Bounds on the magnetization curve of the spin-1 Heisenberg antiferromagnet on the J₁–J₂ square lattice, J = (1, 1/4)

Spins 1 sit on the infinite J₁–J₂ square lattice. Its 2D cell has one site (A), and A(1,0) is A shifted by (1,0) cells. Each cell's four bonds form two symmetry classes:
class 1, J₁ = 1: A–A(1,0), A–A(0,1) (first neighbours, making a connected net)
class 2, J₂ = 1/4: A–A(1,1), A–A(1,−1) (second neighbours, making separate nets)
H = Σ J Sᵢ·Sⱼ − h Σ Sᶻᵢ counts each bond once, with ħ = 1. Bound the ground-state energy per site e at every h ≥ 0, and the field h* at which all spins become polarized.

Decimal bounds and ranges are rounded outwards (lower ends down, upper ends up). Gaps come from the rounded bounds.

Let c₁, c₂ be the mean of ⟨S·S⟩ over each class, and m that of ⟨Sᶻ⟩. Then e = 2c₁ + (1/2)c₂ − hm. A piece with total spin T has Tᶻ ≤ T, so any rising line under its levels, plotted against T, is an operator inequality in Tᶻ. Averaged over the piece's symmetry copies, it holds for these means in any state. S₁, S₂, … are a piece's spins as listed, and a sum of spins shares its letter with its quantum number.

The bond A–A(1,0) has levels −2, −1, 1 at T = 0, 1, 2, so c₁ ≥ max[−2, 2m − 2, 4m − 3].
The bond A–A(1,1) likewise gives c₂ ≥ max[−2, 2m − 2, 4m − 3].
(a) On the tetrahedron {A, A(1,0), A(0,−1), A(1,−1)}, T = S₁+S₂+S₃+S₄ gives S₁·S₂ + S₁·S₃ + S₁·S₄ + S₂·S₃ + S₂·S₄ + S₃·S₄ = (1/2)T(T+1) − 4. Its lowest level for each T is −4, −3, −1, 2, 6 at T = 0, 1, 2, 3, 4, and Tᶻ averages to 4m. So
  4c₁ + 2c₂ ≥ max[−4, 4m − 4, 8m − 5, 12m − 7, 16m − 10].

Minimizing e under these, with c₁ ≤ 1, c₂ ≤ 1 and |m| ≤ 1, gives a broken line:
h | optimal c₁, c₂ | optimal m | e ≥
0 to 2 | −3/2, 1 | 0 | −5/2
2 to 4 | −5/4, 1 | 1/4 | −2 − (1/4)h
4 to 6 | −3/4, 1 | 1/2 | −1 − (1/2)h
6 to 8 | 0, 1 | 3/4 | 1/2 − (3/4)h
above 8 | 1, 1 | 1 | 5/2 − h
As e is concave in h, and its slope is at least −1, only the corners need proof, each by a positive combination of the inequalities:
  h = 0: e = (1/2)(−c₂) + (2c₁ + c₂) ≥ −1/2 − 2 = −5/2
  h = 2: e = (1/2)(−c₂) + (2c₁ + c₂ − 2m) ≥ −1/2 − 2 = −5/2
  h = 4: e = (1/2)(−c₂) + (2c₁ + c₂ − 4m) ≥ −1/2 − 5/2 = −3
  h = 6: e = (1/2)(−c₂) + (2c₁ + c₂ − 6m) ≥ −1/2 − 7/2 = −4
  h = 8: e = (c₁ − 4m) + (1/2)(2c₁ + c₂ − 8m) ≥ −3 − 5/2 = −11/2

Trial states give upper bounds. In the cone state the spins have an azimuth advancing by 180° and 180° per cell along the axes, and one polar angle θ. So e ≤ −(3/2) sin²θ + (5/2) cos²θ − h cos θ, which is least at cos θ = (1/8)h, up to 1.
State 1 has all spins up: c₁ = 1, c₂ = 1 and m = 1, so e ≤ 5/2 − h.

The pieces are added one at a time below. Gaps are relative to 1.500, the size of the trial energy at h = 0. The last column is what the inequalities allow once e is at most the trial energy, before that is rounded.
h | e ≥ from bonds | with (a) | e ≤ | gap | m over its saturated value
0 | −5.000 | −2.500 | −1.500 (cone) | 67% | ≤ 0.38
2 | −5.000 | −2.500 | −1.750 (cone) | 50% | ≤ 0.57
4 | −5.000 | −3.000 | −2.500 (cone) | 33% | ≤ 0.75
6 | −5.500 | −4.000 | −3.750 (cone) | 17% | 0.37 to 0.88

Above h = 8 the lower bound equals the polarized state's energy, so h* ≤ 8. The cone is lower than that state up to h = 8. So h* = 8 exactly.